7 repelling beads joined by 9 springs

Classical beads a to g move in three dimensions. Each of the springs ab, ac, bc, bd, be, cd, ce, cf, fg has the energy r²/2, and each of the 21 pairs of beads adds −ln r, r being their distance. Springs can cross. Enclose the lowest energy E₀.

Bounds are rounded outwards (lower ones down, upper ones up), the best c down, and energies in other dimensions up. Gaps come from the printed bounds.

For any w > 0, −ln r ≥ m(w) − wr²/2 with m = (1 + ln w)/2, and equality at w = 1/r². Giving each pair a weight w leaves Σ m(w) plus a quadratic form in the positions, with the matrix Ω = L − L(w), where L is the springs' graph Laplacian and L(w) that of the weights. So Ω ⪰ 0 proves E₀ ≥ Σ m(w).

Equal weights. The degrees are 2, 4, 5, 2, 2, 2, 1, and det(λ − L) = λ(λ − 2)²(λ − 5)(λ³ − 9λ² + 19λ − 7). Its lowest nonzero root, 0.46593, must cover the eigenvalue 7w of L(w), so w = 0.06656 (rounded down) and E₀ ≥ −17.96.

Paths. There are 9, 8, 4 pairs at graph distances D = 1, 2, 3. Try w = c/D². By Cauchy–Schwarz a pair's r² is at most D times the sum of r² along a shortest path, so it loads each spring there by c/D, shared equally among such paths. The loads, divided by c, are
cf: 1 + 5/2 + 4/3 = 4.8333
fg: 1 + 1/2 + 4/3 = 2.8333
ac cd ce: 1 + 2/2 + 1/3 = 2.3333
bc: 1 + 1/2 + 1/3 = 1.8333
ab bd be: 1 + 1/2 = 1.5
Loads up to 1 keep Ω ⪰ 0, so c ≈ 0.2069. The unrounded c gives m ≈ −0.2878, −0.9809, −1.3864 and E₀ ≥ −15.99. Testing Ω directly allows c = 0.3, for −12.09.

Free weights. E is convex in the Gram matrix of the beads, so its minimum in 6 dimensions is easy to find, and its unrounded distances give the best w, here rounded down.
pairs | D | r | w | m
ab bd be | 1 | 1.189 | 0.706 | 0.3259
ac cd ce | 1 | 1.495 | 0.447 | 0.0974
bc | 1 | 1.148 | 0.758 | 0.3615
cf | 1 | 2.471 | 0.163 | −0.4070
fg | 1 | 1.619 | 0.381 | 0.0175
ad ae de | 2 | 2.026 | 0.243 | −0.2073
af df ef | 2 | 3.598 | 0.0772 | −0.7807
bf | 2 | 3.619 | 0.0763 | −0.7865
cg | 2 | 4.091 | 0.0597 | −0.9092
ag dg eg | 3 | 5.157 | 0.0376 | −1.1404
bg | 3 | 5.239 | 0.0364 | −1.1566
Ω has the diagonal 0.246, 1.011, 2.678, 0.246, 0.246, 1.148, 0.41, and exact elimination finds only the positive pivots 0.246, 0.660, 0.203, 0.006, 0.005, 0.004. So E₀ ≥ −7.996. Weights of 14 digits (<0.01 s) give −7.983664, and with the best of 150 descents in 3D,
−7.983664 ≤ E₀ ≤ −7.983663.

Relative to the spring energy, which the virial theorem fixes at 10.5, the gap is 95% with equal weights, 76% with paths, 39% with the best c and under 0.0001% with free weights. The relaxed optimum spans 3 dimensions (numerically), with Σx² = 25.8, 2.05, 2.05 along its principal axes. The best energies found in 1D (−5.6275) and in 2D (−7.6126) obey the same bound.